Two bosons on a ring with a lattice of two wells

Two bosons (ħ = m = 1) move in the continuum on a ring of circumference 4, with −2 ≤ x ≤ 2, in the potential v(x) = −0.5 cos(πx). They have the Rydberg-dressed repulsion w(r) = 0.5/[1 + (r/2)⁶] along the chord r = (4/π)|sin(πΔx/4)|. E is the lowest level without flux. What does a flux Φ of half a quantum do?

Bounds, including those on w and one-particle levels, are rounded outwards (lower ones down, upper ones up). Tabulated gaps come from the printed numbers.

The lowest one-particle levels are:
Φ | orbital | free wavenumber | energy to first order in v | certified at least
0 | 1 | 0 | 0 + 0 | −0.026
0 | 2, 3 | ±(1/2)π | 1.234 + 0 ± 0.250 | 0.977, 1.477
½ | 1, 2 | ±(1/4)π | 0.308 + 0 ± 0 | 0.274, 0.274
Dropping w gives E ≥ −2 × 0.026 = −0.052, and w ≥ w(4/π) ≥ 0.468 raises that to 0.416.

A preliminary trial state gives E ≤ 0.44. Bazley's inequality w ≥ P[P(w + c)⁻¹P]⁻¹P − c holds for any projection P and shift c > 0. If P keeps the orbital products with energy under the cutoff 0.44 + c, all others stay at or above 0.44, and a finite matrix gives the bound. For the orbitals (1,1) alone, ⟨w⟩ ≈ 0.490 would become 1/0.6712 − 1 ≈ 0.490 at c = 1. The cutoff 1.44 keeps (1,1) and (1,2), where 1/(w + 1) ≈ [[0.671, 0], [0, 0.668]]. From unrounded entries and orbital energies, H becomes [[0.439, 0], [0, 1.450]], which gives 0.439. The final trial state's main configurations in the first eight orbitals have these uncertified weights.
orbitals | energy | in that matrix's lowest state | in the final trial state
(1,1) | −2 × 0.026 = −0.052 | 1.0000 | 1.0000
all others | – | under 0.0005 | under 0.0005

Rayleigh–Ritz gives upper bounds, and gaps are relative to w's effect, 0.492.
c | cutoff | states | lower | upper | gap | time
1 | 1.44 | 2 | 0.439493 | 0.439580 | 0.018% | 30 ms
3 | 3.44 | 6 | 0.4395262 | 0.4395316 | 0.0011% | 30 ms
10 | 10.44 | 15 | 0.4395294 | 0.4395299 | 0.00010% | 40 ms
At the fixed cutoff 3.44, c = 0.15 gives 0.4395041, c = 1.5 gives 0.4395225, c = 3 gives 0.4395262 and c = 3.3 gives only the omitted states' 3.44 − 3.3 = 0.14. Altogether 0.4395294 ≤ E ≤ 0.4395299. Even without w, the enclosures of the orbital energies would leave a gap of 2.9×10⁻⁷.

The same method encloses the other state.
state | bound without w | main orbitals and weight | lower | upper | minus E
lowest level at Φ = ½ | 0.548 | degenerate | 1.0369711 | 1.0369715 | [0.5974412, 0.5974421]
The flux raises the ground state by between 0.5974412 and 0.5974421.

Other repulsions give:
w | ground state at Φ = 0 | at Φ = ½ | shift
0.05/[1 + (r/2)⁶] | [−0.00144, −0.00143] | [0.59867, 0.59868] | [0.60010, 0.60012]
0.125/[1 + (r/2)⁶] | [0.07206, 0.07207] | [0.67172, 0.67173] | [0.59965, 0.59967]
0.25/[1 + (r/2)⁶] | [0.19455, 0.19456] | [0.79348, 0.79349] | [0.59892, 0.59894]
0.75/[1 + (r/2)⁶] | [0.68447, 0.68448] | [1.28043, 1.28044] | [0.59595, 0.59597]